A one-dimensional cluster A₃B₂ with contact forces

The real line holds three bosons A of mass 1 and two bosons B of mass 2. H = Σpᵢ²/2mᵢ + Σgᵢⱼδ(xᵢ − xⱼ) over ten pairs (ħ = 1), where g(AA) = −1, g(AB) = −1 and g(BB) = 1. Is A₃B₂ stable, and where is the bottom E of its spectrum?

Decimal bounds, including those on the margin of stability, are rounded outwards (lower ones down, upper ones up). Percentages come from the printed bounds.

A pair of reduced mass μ has the cusp exp(−κ|x|), with κ = −μg: κ(AA) = 1 × 1/2 = 1/2, κ(AB) = 1 × 2/3 = 2/3 and κ(BB) = −1 × 1 = −1. So A₂ is bound at −½ × 1/2 × 1 = −1/4 and AB is bound at −½ × 2/3 × 1 = −1/3.

Hall–Post: the internal kinetic energy is the sum of the pairs' relative ones with weights (mᵢ + mⱼ)/7, and each weight divides that pair's energy. Dropping the BB repulsion leaves E ≥ −3 × (1/4)/(2/7) − 6 × (1/3)/(3/7) = −175/24 ≥ −7.2917.

Barta: E is at least the least Hψ/ψ of any positive ψ. The product ψ of the ten cusps cancels every δ, and decays in each gap at the rate a = Σκ of the pairs spanning it. With vᵢ = −∂ᵢ ln ψ/mᵢ, the six orderings up to reflection have
ordering | a | v | Hψ/ψ = −Σ½mv² | probability
AAABB | 7/3, 11/3, 4, 1 | −7/3, −4/3, −1/3, 3/2, 1/2 | −49/18 − 8/9 − 1/18 − 9/4 − 1/4 = −37/6 | 63/793
AABAB | 7/3, 11/3, 2, 1 | −7/3, −4/3, 5/6, 1, 1/2 | −49/18 − 8/9 − 25/36 − 1/2 − 1/4 = −91/18 | 126/793
AABBA | 7/3, 11/3, 2, 7/3 | −7/3, −4/3, 5/6, −1/6, 7/3 | −49/18 − 8/9 − 25/36 − 1/36 − 49/18 = −127/18 | 54/793
ABAAB | 7/3, 2, 2, 1 | −7/3, 1/6, 0, 1, 1/2 | −49/18 − 1/36 − 1/2 − 1/4 = −7/2 | 231/793
ABABA | 7/3, 2, 2, 7/3 | −7/3, 1/6, 0, −1/6, 7/3 | −49/18 − 1/36 − 1/36 − 49/18 = −11/2 | 99/1586
BAAAB | 1, 2, 2, 1 | −1/2, −1, 0, 1, 1/2 | −1/4 − 1/2 − 1/2 − 1/4 = −3/2 | 539/1586
The least value, in AABBA, proves E ≥ −127/18 ≥ −7.0556. The probabilities go as 1/Πa, halved for ABABA and BAAAB with no separate mirror image, and averaging gives E ≤ −5783/1586 ≤ −3.6462.

The v need not be a gradient. Squaring ∂ᵢ + mᵢvᵢ proves E ≥ −max Σ½mv² whenever the separation speeds of two neighbours, before and after their exchange, add up to at least −2g: 2 for AA, 2 for AB and −2 for BB. The optimum rounds to this, with v reversed and negated in mirror images.
ordering | v | Σ½mv²
AAABB | −2.07, −1.07, −0.07, 1.31, 0.31 | 4.52955
AABAB | −2.2, −1.2, 0.3, 0.92, 0.94 | 4.5368
AABBA | −1.94, −0.94, 0.78, −0.22, 1.76 | 4.5292
ABAAB | −2.2, −0.53, −0.03, 0.97, 1.16 | 4.5174
ABABA | −2.09, −0.28, 0, 0.28, 2.09 | 4.5249
BAAAB | −1.33, −1, 0, 1, 1.33 | 4.5378
In AABBA, for instance, AA has 2 × 1 = 2, AB has 1.72 + 0.28 = 2 with ABABA, BB has 2 × (−1) = −2 and BA has 1.98 + 0.02 = 2 with AABAB. Hence E ≥ −4.5378.

For an upper bound, let the rate in a gap depend freely on the two groups that it separates: a = 2.2 for A–A₂B₂, 1.8 for B–A₃B, 3.4 for A₂–AB₂, 2.7 for AB–A₂B and 3.9 for B₂–A₃.
ordering | probability | v | Σ½mv² | contacts Σga
AAABB | 0.1370 | −2.2, −1.2, −0.5, 1.05, 0.9 | 5.178 | −2.2 − 3.4 − 3.9 + 1.8 = −7.7
AABAB | 0.1978 | −2.2, −1.2, 0.35, 0.9, 0.9 | 4.478 | −2.2 − 3.4 − 2.7 − 1.8 = −10.1
AABBA | 0.1619 | −2.2, −1.2, 0.35, 0.25, 2.2 | 5.745 | −2.2 − 3.4 + 2.7 − 2.2 = −5.1
ABAAB | 0.2491 | −2.2, −0.25, 0, 0.9, 0.9 | 3.698 | −2.2 − 2.7 − 2.7 − 1.8 = −9.4
ABABA | 0.1019 | −2.2, −0.25, 0, 0.25, 2.2 | 4.965 | −2.2 − 2.7 − 2.7 − 2.2 = −9.8
BAAAB | 0.1523 | −0.9, −0.9, 0, 0.9, 0.9 | 2.430 | −1.8 − 2.7 − 2.7 − 1.8 = −9
The unrounded entries give E ≤ −4.2672, and sums of 3, 8 and 24 such functions, with identical particles told apart and then symmetrized, give −4.2891, −4.3544 and −4.3621 (7.8 s).

Against E ≤ −4.3621, relative gaps are 67% for Hall–Post, 62% for Barta and 3.8% for the unrounded v, whose bound is −4.5286 (20 ms). Dropping the BB repulsion lowers that to −5.196. Uncertified, the optimum's multipliers (and the trial state) give probability 0.209 (0.243) to ABAAB, 0.201 (0.209) to AABAB and 0.214 (0.170) to AABBA, the trial state's three likeliest orderings, while ⟨δ⟩ is 1.03 (1.01) for AA, 1.06 (1.05) for AB and 0.39 (0.60) for BB.

The same bound on the fragments gives thresholds of at least −2.9163 for B + A₃B, at least −2.0571 for A + A₂B₂, at least −1.5557 for AB + A₂B, −1 for B₂ + A₃ and at least −0.9224 for A₂ + AB₂. So A₃B₂ is stable, by at least 1.4458, or about 33% of |E|.